N-representability conditions beyond T1 and T2: H₆⁻ as a straight chain with spacing 2.25 Å

H₆⁻, as a straight chain with spacing 2.25 Å. We keep all 7 electrons, in 6 atom-centred combinations of ROHF/cc-pVDZ orbitals of the doublet. They are 1 = s(H1), 2 = s(H2), 3 = s(H3), 4 = s(H4), 5 = s(H5), 6 = s(H6).

H = Σ h_pq E_pq + ½ Σ (pq|rs)(E_pq E_rs − δ_qr E_ps), where E_pq = a_p†a_q + b_p†b_q, and a and b annihilate up and down electrons. Our bounds are for this finite model, defined by these rounded integrals, with h_pq = h_qp, (pq|rs) = (qp|rs) = (rs|pq) and all others zero. Repulsion integrals under 2 were replaced by their mean field. All energies are in millihartree.
h11 = −1026, h22 = −1206, h33 = −1260, h44 = −1260, h55 = −1206, h66 = −1026, h12 = −30, h13 = −3, h14 = −1, h23 = −32, h24 = 4, h34 = −34, h35 = 4, h36 = −1, h45 = −32, h46 = −3, h56 = −30
(11|11) = 571, (11|22) = 239, (11|33) = 123, (11|44) = 79, (11|55) = 59, (11|66) = 48, (22|22) = 615, (22|33) = 237, (22|44) = 117, (22|55) = 79, (22|66) = 59, (33|33) = 573, (33|44) = 227, (33|55) = 117, (33|66) = 79, (44|44) = 573, (44|55) = 237, (44|66) = 123, (55|55) = 615, (55|66) = 239, (66|66) = 571
(12|12) = 5, (23|23) = 4, (34|34) = 3, (45|45) = 4, (56|56) = 5
(11|12) = −12, (11|13) = 10, (11|14) = −2, (11|15) = −2, (11|16) = 2, (11|23) = −7, (22|12) = −17, (22|13) = 3, (22|23) = −15, (22|24) = 4, (22|25) = 2, (22|26) = −3, (22|34) = −4, (22|36) = 2, (33|12) = −7, (33|13) = 10, (33|14) = −2, (33|23) = −8, (33|34) = −5, (33|35) = 2, (33|45) = −2, (33|56) = −2, (44|12) = −2, (44|23) = −2, (44|24) = 2, (44|34) = −5, (44|36) = −2, (44|45) = −8, (44|46) = 10, (44|56) = −7, (55|14) = 2, (55|15) = −3, (55|25) = 2, (55|34) = −4, (55|35) = 4, (55|45) = −15, (55|46) = 3, (55|56) = −17, (66|16) = 2, (66|26) = −2, (66|36) = −2, (66|45) = −7, (66|46) = 10, (66|56) = −12

We want a narrow window on the energy E of the lowest doublet. What should we reach for if even the three-index conditions T1 and T2 aren't enough? The variational 2-RDM (two-electron reduced density matrix) lower bound, or bootstrap, is a semidefinite program. Its unknowns are the one- and two-body moments (expectation values), and it minimizes ⟨H⟩ under conditions that the true state meets. The moments that it finds, the minimizer, need not be those of any state. They can be taken real, and averaged over spin rotations. For an open shell, averaging over rotations makes the program smaller but the bound weaker. We start with the sum rules ⟨N⟩ = 7, ⟨E_pq N⟩ = 7⟨E_pq⟩ and ⟨S²⟩ = ¾, and with ⟨O†O⟩ ≥ 0 for every O that removes two electrons (the P condition), adds two (Q) or moves one (G). Once we have added the three-index conditions, we set a target for the gap. At each step we try several further conditions, and keep the cheapest that meets the target, or else the cheapest that gains at least two thirds as much as the best.

For orbital 1, say, n1 = E11, q1 = n1 − 1, S1 is its spin, and s1 projects on single occupation. A configuration lists the number of electrons in each orbital. The upper bound comes from a trial state, here the lowest doublet eigenvector, at −5031.243. Its main configurations, with their weights rounded down, are 112111 19.9%, 111211 19.9%, 121111 9.9%, 111121 9.9%, 211111 9.1%, 111112 9.1%. Numbers are computed in floating point unless they are called proved. Proved bounds are rounded outwards. Unproved energies and gains can be off by 1 in their last digit, as we round them so that they add up. Working uses the printed numbers, an expectation value given without working uses the unrounded moments, and a 0 may be a small number rounded.

P, Q and G give −5075.249, which leaves a gap of 44.006. We show a few of the moments, rounded, in units of 10⁻³. We mostly pick ones that differ a lot from the trial state's, or that a test below depends on.
moment | meaning | trial state | minimizer
q6 | excess electrons in s(H6) | 144 | 183
q5q6 | excess electrons in s(H5) times excess electrons in s(H6) | −67 | −86
S1·S5 | spin correlation of s(H1) and s(H5) | −48 | 5
S2·S6 | spin correlation of s(H2) and s(H6) | −48 | 5
S3·S4 | spin correlation of s(H3) and s(H4) | −151 | −264
E21 | an electron from s(H1) to s(H2) | 499 | 500
E65 | an electron from s(H5) to s(H6) | 499 | 500
Against the trial state, the minimizer changes the terms of H that move no electrons by −53.48. Among the others, it saves most on moving an electron from s(H1) to s(H2) (−2.18), then an electron from s(H5) to s(H6) (−2.18).

Erdahl's T1 condition is ⟨O†O + OO†⟩ ≥ 0 for any sum O of products of three annihilators. The three-body terms cancel. T2 is like T1, but for products of a creator followed by two annihilators. The negative eigenvalues of the whole T1 matrix, over spin orbitals, add up to −1238 in those units, with most weight on products of the orbitals 123 (8%), 456 (8%), 112 (5%) and 566 (5%). Those of T2 add up to −4642, led by 3†12 (2%), 4†56 (2%), 1†23 (2%) and 6†45 (2%).

To find the numbered tests, we scan thousands of simple inequalities at the minimizer, and pick a few that it breaks, favouring short ones with a large estimated gain.

(1) X = q5 + q6, the electrons in s(H5) and s(H6) less 2, takes integer values, so X² ≥ X.
⟨X⟩ = ⟨q5 + q6⟩ = 140 + 183 = 323
⟨X²⟩ = ⟨2 − s5 − s6 + 2 q5q6⟩ = 2000 − 790 − 796 + 2(−86) = 242
⟨½X(X − 1)⟩ = ½(242) − ½(323) = −40.5, which is impossible. The trial state gives 9.2.

T2′ extends T2 by letting each of its two squares add its own single annihilators, on any of the same orbitals, to O.
Adding all of T1, which costs 2695, leaves 12.483. Adding all of T2′ as well, which costs 30201, leaves 4.909.

Step 1. Together they give −5036.152, which leaves a gap of 4.909. We set a target of 0.3. The unit is now 10⁻⁴.
moment | meaning | trial state | minimizer
q4q5 | excess electrons in s(H4) times excess electrons in s(H5) | −613 | −815
q5q6 | excess electrons in s(H5) times excess electrons in s(H6) | −674 | −826
S2·S4 | spin correlation of s(H2) and s(H4) | −99 | 45
S3·S4 | spin correlation of s(H3) and s(H4) | −1510 | −1846
E41 | an electron from s(H1) to s(H4) | −1232 | −1018
Against the trial state, the minimizer changes the terms of H that move no electrons by −12.59. Among the others, it saves most on moving an electron from s(H1) to s(H4) (−0.16), then an electron from s(H3) to s(H6) (−0.16), then an electron from s(H1) to s(H6) (−0.10).

(2) X = q4 + q5 + q6, the electrons in s(H4), s(H5) and s(H6) less 3, takes integer values, so X² ≥ X.
⟨X⟩ = ⟨q4 + q5 + q6⟩ = 2312 + 1114 + 1574 = 5000
⟨X²⟩ = ⟨3 − s4 − s5 − s6 + 2 q4q5 + 2 q4q6 + 2 q5q6⟩ = 30000 − 6899 − 7777 − 8051 + 2(−815) + 2(299) + 2(−826) = 4589
⟨½X(X − 1)⟩ = ½(4589) − ½(5000) = −205.5, which is impossible. The trial state gives 59.

We can ask that a few orbitals have a positive reduced density matrix, with only the electron numbers and spins that the other orbitals can complete. Its higher moments are new unknowns, shared with any other condition on those orbitals. Three-positivity is ⟨O†O⟩ ≥ 0 for every O with terms of degree one and three, with the three-body moments as new unknowns.
A condition's cost is its number of Lagrange multipliers: one for an equation or inequality, and r(r + 1)/2 for each spin block with r rows, which makes 2034 for P, Q and G. Its least eigenvalue is that of its matrix at the current minimizer, in the moments' units, with a row for each distinct product of operators. Its gain is the rise in the bound when we add it and solve again. A density matrix has a row for each allowed state. Higher moments are chosen to make the least eigenvalue as large as possible, even where kept conditions share them.
To search for good orbitals for a type and size of condition, we find its least eigenvalue on up to 20 sets, and try those where it is lowest. Other candidates may just take the orbitals of a numbered test.
condition | cost | least eigenvalue | gain
density matrix of {4,5,6} | 104 | −6.0 | 1.902
density matrix of {1,2,3,4} | 846 | −2.9 | 3.180
density matrix of {1,2,3,5} | 846 | −2.7 | 2.222
density matrix of {3,4,5,6} | 846 | −2.9 | 3.180
density matrices of all triples | 2080 | −6.0 | 2.734
three-positivity on {1,2,3,4} | 5732 | −24 | 1.627
three-positivity on {1,2,3,4,5} | 21330 | −30 | 2.603
three-positivity on {2,3,4,5,6} | 21330 | −30 | 2.603
We keep the density matrix of {1,2,3,4}, and the gap falls to 1.729.

Step 2.
moment | meaning | trial state | minimizer
q4q6 | excess electrons in s(H4) times excess electrons in s(H6) | 195 | 371
S1·S5 | spin correlation of s(H1) and s(H5) | −479 | −400
S3·S4 | spin correlation of s(H3) and s(H4) | −1510 | −1610
E43 | an electron from s(H3) to s(H4) | 4546 | 4572
E54 | an electron from s(H4) to s(H5) | 4546 | 4564

The Brillouin conditions are ⟨[H, E_pq]⟩ = 0, which holds in any eigenstate.
condition | cost | least eigenvalue | gain
Brillouin conditions | 15 | – | 0.027
density matrix of {4,5,6} | 104 | −2.8 | 0.555
density matrix of {1,4,5,6} | 846 | −1.2 | 0.662
density matrix of {2,4,5,6} | 846 | −1.2 | 0.651
density matrix of {3,4,5,6} | 846 | −1.3 | 1.047
three-positivity on {3,4,5,6} | 5732 | −12 | 0.579
three-positivity on {1,3,4,5,6} | 21330 | −15 | 0.853
three-positivity on {2,3,4,5,6} | 21330 | −15 | 0.945
We keep the density matrix of {3,4,5,6}, and the gap falls to 0.682.

Step 3.
moment | meaning | trial state | minimizer
S2·S4 | spin correlation of s(H2) and s(H4) | −99 | −131
S2·S5 | spin correlation of s(H2) and s(H5) | 98 | 166
S3·S5 | spin correlation of s(H3) and s(H5) | −99 | −131
E32 | an electron from s(H2) to s(H3) | 4546 | 4572
E43 | an electron from s(H3) to s(H4) | 4546 | 4576

condition | cost | least eigenvalue | gain
density matrix of {1,2,6} | 104 | 0 | 0.000
density matrix of {1,2,5,6} | 846 | −0.04 | 0.011
density matrix of {1,4,5,6} | 846 | −0.03 | 0.022
density matrix of {2,3,4,5} | 846 | −0.21 | 0.183
three-positivity on {1,4,5,6} | 5732 | −0.20 | 0.008
three-positivity on {1,2,3,4,5} | 21330 | −1.8 | 0.159
three-positivity on {2,3,4,5,6} | 21330 | −1.8 | 0.159
The last addition has cut the gain of the density matrix of {1,4,5,6} from 0.662 to 0.022. We keep the density matrix of {2,3,4,5}, and the gap falls to 0.499.

We stop here, as the program now has too many unknowns.

These three additions cost 2538, and fall short of the target. Leaving out each addition in turn would lose 0.790, 0.790 and 0.183. With our additions but without T2′, the gap would be 2.232. For the member of the multiplet with Sz = S, which S₊ annihilates, instead of the average over rotations, P, Q, G, T1 and T2′ alone would leave 1.506.

For the conditions that we kept, the Lagrange multipliers write H as a constant plus terms with nonnegative expectation values (a sum-of-squares certificate, too long to print). Rounding them and the trial state, checking in exact arithmetic and rounding the result outwards proves −5031.743 ≤ E ≤ −5031.242.
Evaluating the certificate in the trial state shows where the remaining gap is, rounded so as to add up: 0.020 in Q, 0.016 in all of T1, 0.326 in all of T2′, 0.050 in the density matrix of {1,2,3,4}, 0.050 in the density matrix of {3,4,5,6} and 0.037 in the density matrix of {2,3,4,5}. The other conditions have under 0.001 each.